Slowest relaxation of a stirred mixture of 3 species

N particles react by
2A ⇌ A + B, k = 1 forward, 1 back
A + B ⇌ B + C, k = 1 forward, 2 back
A + B ⇌ 2C, k = 1 forward, 4 back
2B ⇌ B + C, k = 1 forward, 2 back
at rates k·nn′/N, or k·n(n − 1)/N for like reactants. Bound the master equation's least nonzero decay rate Δ, over all compositions, as N → ∞.

All bounds are rounded outwards (lower ones down, upper ones up). The percentage width comes from the printed bounds.

Write dp/dt = −Hp/N. Detailed balance holds at A:B:C = 2:2:1, so H is similar to a sum of positive terms hᵢⱼ, one for each pair of particles. Two particles: H = [[2,−1,0,0,0], [−2,3,0,−2,−8], [0,0,2,−2,0], [0,−1,−2,4,0], [0,−1,0,0,8]] on AA,AB,BB,BC,CC; and H = 0 on any other pair. So a pair term has norm at most 47/5.

Upper bounds. The fractions obey a′ = −a² − ab + 2bc + 4c², b′ = a² − 2ab − b² + 2bc + 4c², c′ = 3ab + b² − 4bc − 8c². Near an equilibrium, linear observables are eigenfunctions up to an error of order 1/√N, so each nonzero eigenvalue x of the linearized dynamics is at least Δ. Its matrix is minus the Jacobian. For example, by composition A:B:C,
2:2:1 has [[6,0,−12], [0,6,−12], [−6,−6,24]]/5, x(5x − 6)(x − 6) = 0, so Δ ≤ 6/5.

Lower bounds. H² sums products of pair terms that coincide (≥ 0), share one particle (T) or are disjoint (R ≥ 0). If T + tR ≥ κH for n particles and some fixed t, averaging over the n-subsets of N particles gives T + tR(n − 3)/(N − 3) ≥ κH(N − 2)/(n − 2). For large N the left side is at most H², so Δ ≥ κ/(n − 2). For n = 3, κ is the least generalized eigenvalue away from the zero mode. On the class of connected states on which H acts:
AAA,AAB,AAC,ABB,ABC,ACC,BBB,BBC,BCC,CCC: H = [[6,−2,0,0,0,0,0,0,0,0], [−6,8,0,−2,−2,−8,0,0,0,0], [0,0,2,0,−1,0,0,0,0,0], [0,−2,0,8,−2,0,0,−4,−8,0], [0,−2,−2,−2,7,0,0,0,−4,−24], [0,−2,0,0,0,8,0,0,0,0], [0,0,0,0,0,0,6,−4,0,0], [0,0,0,−2,0,0,−6,10,−4,0], [0,0,0,−2,−1,0,0,−2,16,0], [0,0,0,0,−1,0,0,0,0,24]], T = [[30,−18,0,4,2,8,0,0,0,0], [−54,52,4,−22,−12,−40,0,4,16,48], [0,2,0,2,−4,0,0,0,0,0], [12,−22,4,46,−6,16,12,−28,−80,48], [6,−12,−8,−6,44,8,0,12,−48,−480], [6,−10,0,4,2,8,0,0,0,0], [0,0,0,4,0,0,36,−40,16,0], [0,2,0,−14,6,0,−60,88,−72,0], [0,4,0,−20,−12,0,12,−36,168,0], [0,2,0,2,−20,0,0,0,0,384]], 41κ⁹ − 1978κ⁸ + 36867κ⁷ − 335544κ⁶ + 1522068κ⁵ − 2841280κ⁴ − 746848κ³ + 7995008κ² − 4724736κ − 1982464 = 0, κ = −1.407
That proves nothing.

Lower bounds on Δ as n grows. Knabe's version uses only the n-particle gap ε and the pair term's norm, and the other columns are κ/(n − 2):
n | largest matrix | gap ε of H ≥ | Knabe (ε − 47/5)/(n − 2) | t = 0 | t = 1 | t = 100 | seconds
3 | 10 | 1.782 | none | fails (≈ −1.4) | fails (≈ −1.4) | fails (≈ −1.4) | 0.01
4 | 15 | 3.224 | none | fails (≈ −0.33) | 0.586 | 1.172 | 0.01
5 | 21 | 4.427 | none | 0.362 | 0.888 | 1.1908 | 0.02
7 | 36 | 6.82 | none | 0.888 | 1.01 | 1.1955 | 0.02
10 | 66 | 10.41 | 0.126 | 0.963 | 1.08 | 1.1974 | 0.03
15 | 136 | 16.41 | 0.539 | 0.999 | 1.126 | 1.1985 | 0.07
25 | 351 | 28.4 | 19/23 | 1.02 | 1.157 | 1.19919 | 0.7

So 1.19919 ≤ Δ ≤ 6/5, a width of 0.068% of the upper bound. A worst state (uncertified) at n = 25, t = 100 has mean composition 40.4:40.4:19.2%, against 40:40:20% for the best equilibrium above.